Frustrating spins 1/2 and 3/2 on an 8-site fragment of the triangular lattice

Sites 1, 2, 4, 5, 6 have spin s = 1/2; sites 3, 7, 8 have spin s = 3/2. H = Σ J Sᵢ·Sⱼ over 9 bonds:
J = 3 on 1–4, 4–5
J = 2 on 2–3, 3–4, 5–8, 6–7, 6–8
J = x on 1–3, 5–6
As x rises from 0, bound the first point x* at which the ground state's total spin changes.

Bounds are rounded outwards (lower ones down, upper ones up), and the intercepts and slopes of the states' lines are rounded up. Percentages come from the printed bounds.

Write H = A + xB. For x ≤ 0, Lieb–Mattis applies to the sublattices {1,3,5,6} and {2,4,7,8}, of spins 3×1/2 + 3/2 = 3 and 2×1/2 + 2×3/2 = 4, so S = 1. Let E be the lowest energy with S = 1, and F that of the other 7 sectors. Certified diagonalization (<0.1 s) gives, at x = 0:
S | multiplets | energy ≥ | slope ⟨B⟩ ≤
0 | 29 | −11.613 | 0.854
1 | 75 | −12.823 | 0.886
2 | 91 | −12.661 | 0.875
3 | 77 | −12.359 | 0.859
4 | 49 | −9.812 | 0.705
The 3 sectors left out have energy ≥ −5.846.

Split B into solvable pieces:
  S₁·S₃ ≥ −(1/2)×(3/2 + 1) = −1.25
  S₅·S₆ ≥ −(1/2)×(1/2 + 1) = −0.75
So B ≥ −1.25 − 0.75 = −2. By Weyl, F ≥ −12.661 − 2x while E's state at x = 0 gives E ≤ −12.822 + 0.886x, so x* ≥ 0.161/2.886 ≥ 0.0557.

E and F are concave, so they lie above their chords and below their states' lines ⟨A⟩ + x⟨B⟩. The spin holds while one of E's lines is under F's chords, and has changed once one of F's lines is under E's chords. A coarse scan first finds the spin changed at x = 1, so start there.
x = 1: E ≥ −11.978 with line −12.763 + 0.786x, and F ≥ −12.142 (S = 2) with line −11.107 − 1.034x.
  −12.822 + 0.886x minus F's chord is −0.161 at 0 and 0.206 at 1, so x* ≥ 1×0.161/0.367 ≥ 0.43.
  −11.107 − 1.034x minus E's chord is 1.716 at 0 and −0.163 at 1, so x* ≤ 1×1.716/1.879 ≤ 0.92.
x = 0.7: E ≥ −12.221 with line −12.799 + 0.828x, and F ≥ −12.073 (S = 2) with line −12.608 + 0.766x.
  [0, 0.7] is safe: at worst, where two of E's lines meet at 0.023/0.058, −12.470 < −12.328.
  −12.799 + 0.828x minus F's chord is −0.1464 at 0.7 and 0.171 at 1, so x* ≥ 0.7 + 0.3×0.1464/0.3174 ≥ 0.838.
  −11.107 − 1.034x minus E's chord is 0.3902 at 0.7 and −0.163 at 1, so x* ≤ 0.7 + 0.3×0.3902/0.5532 ≤ 0.912.
x = 0.87: E ≥ −12.082 with line −12.782 + 0.806x, and F ≥ −12.018 (S = 2) with line −11.389 − 0.721x.
  [0.7, 0.87] is safe: at worst, at 0.87, −12.080 < −12.018.
  −12.782 + 0.806x minus F's chord is −0.06278 at 0.87 and 0.166 at 1, so x* ≥ 0.87 + 0.13×0.06278/0.22878 ≥ 0.9056.
  −11.107 − 1.034x minus E's chord is 0.07542 at 0.87 and −0.163 at 1, so x* ≤ 0.87 + 0.13×0.07542/0.23842 ≤ 0.9112.
x = 0.915: E ≥ −12.0454 with line −12.7767 + 0.7994x, and F ≥ −12.0559 (S = 2) with line −11.1874 − 0.9491x.
  −12.7767 + 0.7994x minus F's chord is −0.063222 at 0.87 and 0.010651 at 0.915, so x* ≥ 0.87 + 0.045×0.063222/0.073873 ≥ 0.9085.
  −11.1874 − 0.9491x minus E's chord is 0.068883 at 0.87 and −0.0104265 at 0.915, so x* ≤ 0.87 + 0.045×0.068883/0.0793095 ≤ 0.9091.

So 0.9085 ≤ x* ≤ 0.9091. The width is 0.066% of the lower end, and Weyl's bound reached 6.1% of that end. Classical spins start to cant near 0.667. Further diagonalization finds a ground state with S = 2 at x = 0.911, 1, 2, 3, 4, 6 and 10; S = 1 at x = 20.